Two proposed lower bounds for I⁴⁰⁺

In atomic units and in the continuum, 13 electrons around a fixed charge 53 have H = Σ (pᵢ²/2 − 53/rᵢ) + Σ 1/rᵢⱼ, with 78 pairs. E is the lowest energy.
Test these claims.
(a) Bazley's projection gives a pair a repulsion of at least 848/35, from ⟨r₁₂⟩ = 35/848. With 78 pairs added to the bare shells, E ≥ −(2809/2)·(2 + 8/4 + 3/9) + 78·848/35.
(b) The shells hold 2, 8, 3. Each electron is screened by those in lower shells and by half of the others in its own, so E ≥ −2·52.5²/2 − 8·47.5²/8 − 3·42²/18.

Final and intermediate bounds are rounded outwards (lower ones down, upper ones up) unless marked otherwise. The gap comes from the printed bounds.

1. A trial state. For this bound, take the filling 1s² 2p⁶ 2s² 3d³, which needn't be the atom's own. Average over determinants and drop exchange. By Newton's theorem each pair repels by at most ⟨1/r⟩ of its later member, so each subshell sees a point charge Z* and can be hydrogenic. Within a nodeless one there is a further factor 1 − C(4n, 2n)/16ⁿ, at most 5/8 for 1s, 0.73 for 2p and 0.78 for 3d. Some combination of hydrogenic 1s and 2s is orthogonal to the 1s already chosen, and serves as 2s with energy at most −Z*²/8.
1s²: Z* = 53 − 5/16 = 52.6875, energy −2·52.6875²/2 ≤ −2775
2p⁶: Z* = 53 − 2 − 2.5·0.73 = 49.175, energy −6·49.175²/8 ≤ −1813
2s²: Z* = 53 − 8 − 0.5 = 44.5, energy −2·44.5²/8 ≤ −495
3d³: Z* = 53 − 10 − 0.78 = 42.22, energy −3·42.22²/18 ≤ −297
The sum gives E ≤ −5380.

2. A bound that holds. Without repulsion the levels −2809/(2n²) fill as 2, 8, 3, so E ≥ −(2809/2)·(2 + 8/4 + 3/9) = −36517/6 ≥ −6087.

3. The claims.
(a) comes to −4197 (rounded down), and is false: the trial state lies at least 1183 below it. The projection only counts pairs with both electrons in 1s, and at most one of the 78 is there.
(b) comes to −5307 (rounded down), and is false: the trial state lies at least 73 below it. Newton's theorem makes that the most screening, not the least, so the number is an upper bound.

Result: −6087 ≤ E ≤ −5380. The gap is 13.1% of the trial state's total binding, 5380.